Error bounds on the inverse-distance sum at H in CaH₃⁻

CaH₃⁻ is trigonal planar, in the yz plane with one bond along z. It has Ca–H = 2.13 Å. Ĥ is the Coulomb Hamiltonian of 6 electrons (18 more are frozen) in 11 orbitals: 4a₁′² 3e′⁴ of Hartree–Fock (RHF) in def2-TZVP, and the span of their 8 most occupied MP2 natural virtuals. Its rounded integrals define a finite-basis problem, not the continuum one. Energies are in mEh, with totals counted from E(RHF) = −678.453 Eh. The Fock levels are 4a₁′ −190 (64% on H), 3e′ −153 (73% on H), 5a₁′ 559 (61% on Ca), 4e′ 664, 6a₁′ 717, 5e′ 781 and 6e′ 819. Percentages are uncertified weights of orbitals on sets of like atoms and, below, of vectors in excitations i → a of the RHF determinant (only the largest are listed).

ψ is the lowest of 4595 ¹A₁ states (in C₂v), and A is the inverse-distance sum at H, Σ1/r over the active electrons, with r measured from the H nucleus, averaged over the 3 such atoms (in a₀⁻¹). Operators are projected on these states. Enclose ⟨A⟩ in ψ from the means E, a and standard deviations σ, Δ of Ĥ, A in trial states φ: configuration interaction truncated by excitation rank. A sharp floor under the second level may be used. Bounds are rounded outwards. Widths are taken from the printed bounds; other table entries, intermediate steps and diagnostics use unrounded values.

As an exception, ratios quoted in the text come from the printed numbers. Bounds on sin θ and the margin after ± are rounded up, and the worst-case cos θ down.

The one-electron matrix of A has the rounded eigenvalues 0.212, 0.213 (×2), 0.284, 0.285 (×2), 0.3 (×2), 0.558, 0.579 (×2). Filling the unrounded ones from either end with 3 pairs gives A₋ = 1.27 ≤ A ≤ A₊ = 3.44. Shell by shell, RHF gives 2×0.3464 (4a₁′) + 4×0.3650 (3e′) ≈ 2.153. The determinant's Δ² = 4×0.140² (3e′ → 4e′) + 4×0.107² (3e′ → 6e′) + 2×0.148² (4a₁′ → 5a₁′) + 2×0.0770² (4a₁′ → 6a₁′) ≈ 0.424², and its σ² = 271² is 8.0% 3e′² → 4e′², 8.0% 4a₁′ 3e′ → 5a₁′ 6e′ and 7.4% 4a₁′ 3e′ → 4e′ 6e′. The second ¹A₁ level (85% 3e′ → 5a₁′), rounded down, is β = 452. A verified Cholesky factorization of Ĥ − β plus a rank-one term proves that only ψ lies below it (this step needs the whole matrix, and is not timed below).

Write ψ = φ cos θ + χ sin θ, with χ ⊥ φ. Any admixture of levels above β adds to the spread of φ's energy, so (Temple, Eckart) tan θ ≤ σ/(β − E), which for CISD is 69.64/(452 + 61.3): at worst, sin θ = 0.1345 and cos θ = 0.9909. If B ⪰ 0 has mean b in φ, Cauchy–Schwarz gives ⟨B⟩ ≥ ⟨ψ|B|φ⟩²/b ≥ (b cos θ − Δ sin θ)²/b for a positive bracket (Weinhold). Here a = 2.162 and Δ = 0.3781. For B = A − 1.27 the bracket is 0.892×0.9909 − 0.3781×0.1345 = 0.833, so ⟨A⟩ ≥ 1.27 + 0.833²/0.892 ≈ 2.04. For B = 3.44 − A the bracket is 1.278×0.9909 − 0.3781×0.1345 = 1.216, so ⟨A⟩ ≤ 3.44 − 1.216²/1.278 ≈ 2.29. Without Δ, the bound a ± (A₊ − A₋) sin θ = 2.162 ± 0.292 is 2.3 times as wide.

The same steps for each trial state, with the milliseconds taken to find it, give:
φ | dimension | ms | E | σ | a | Δ | sin θ ≤ | lower | upper
RHF | 1 | <0.1 | 0.0 | 271 | 2.153 | 0.424 | 0.515 | 1.59 | 2.84
CISD | 171 | 1 | −61.3 | 69.6 | 2.162 | 0.378 | 0.135 | 2.04 | 2.29
CISDT | 874 | 51 | −61.3 | 68.6 | 2.162 | 0.378 | 0.133 | 2.05 | 2.29
CISDTQ | 2471 | 1100 | −63.4 | 8.49 | 2.163 | 0.375 | 0.0165 | 2.150 | 2.176
CISDTQ5 | 3989 | 5400 | −63.4 | 8.03 | 2.163 | 0.375 | 0.0156 | 2.151 | 2.176

Every interval contains the RHF value, 2.1527, so the direction of the correlation shift is not decided. The width at CISDTQ5 is 2.4 times 0.0106, the distance from RHF's 2.1527 to the uncertified true 2.1633.

Diagonalization (uncertified) gives E₀ = −63.45 and ⟨A⟩ = 2.1633, and locates the slack. For some of the trial states, the table compares the bound on sin θ that an exact E₀ would allow with the true value, and then shows what the error χ is made of and how much it changes ⟨A⟩:
φ | E − E₀ | Eckart's √((E − E₀)/(β − E₀)) | true sin θ | χ | cosine of χ and (A − a)φ | linear term, sin 2θ ⟨χ, Aφ⟩ | ⟨A⟩ − a
CISD | 2.2 | 0.066 | 0.033 | 89% quadruples | 0.039 | 0.00096 | 0.0011
CISDT | 2.1 | 0.064 | 0.032 | 93% quadruples | 0.030 | 0.00072 | 0.00082
CISDTQ | 0.021 | 0.0065 | 0.0025 | 85% 6-fold excitations | 0.0083 | 1.6×10⁻⁵ | 1.7×10⁻⁵
CISDTQ5 | 0.019 | 0.0061 | 0.0024 | 98% 6-fold excitations | 0.0066 | 1.2×10⁻⁵ | 1.3×10⁻⁵

At CISDT, the bound on sin θ is 4.2 times the truth: it allows for an error only 515 above E₀, while the root-mean-square excitation is 2150. For CISDT, (A − a)φ is 95% singles and χ mainly quadruples, and taking the two as parallel overstates the linear term 33-fold.

With CISDTQ5's sin θ ≤ 0.0156, other observables are bounded too:
observable | range | RHF | a | Δ | lower | upper
occupation of 5a₁′, the number of electrons in that orbital | [0, 2] | 0 | 0.032 | 0.212 | 0.025 | 0.039
electron repulsion, Σ1/r_ij over pairs of the 6 active electrons (in Eh) | [2.26, 6.14] | 3.243 | 3.127 | 0.463 | 3.112 | 3.143

Varying Ca–H, with new orbitals, CISDTQ5 gives:
Ca–H | β − E | σ | sin θ ≤ | range | a | Δ | lower | upper
1.90 Å | 570 | 7.74 | 0.0136 | [1.32, 3.56] | 2.277 | 0.387 | 2.266 | 2.289
2.13 Å | 515 | 8.03 | 0.0156 | [1.27, 3.44] | 2.163 | 0.375 | 2.151 | 2.176
2.50 Å | 399 | 9.17 | 0.0230 | [1.19, 3.28] | 2.011 | 0.358 | 1.994 | 2.029
2.90 Å | 292 | 11.5 | 0.0395 | [1.11, 3.19] | 1.886 | 0.346 | 1.857 | 1.916

So ⟨A⟩ falls at each step from 1.90 Å to 2.90 Å.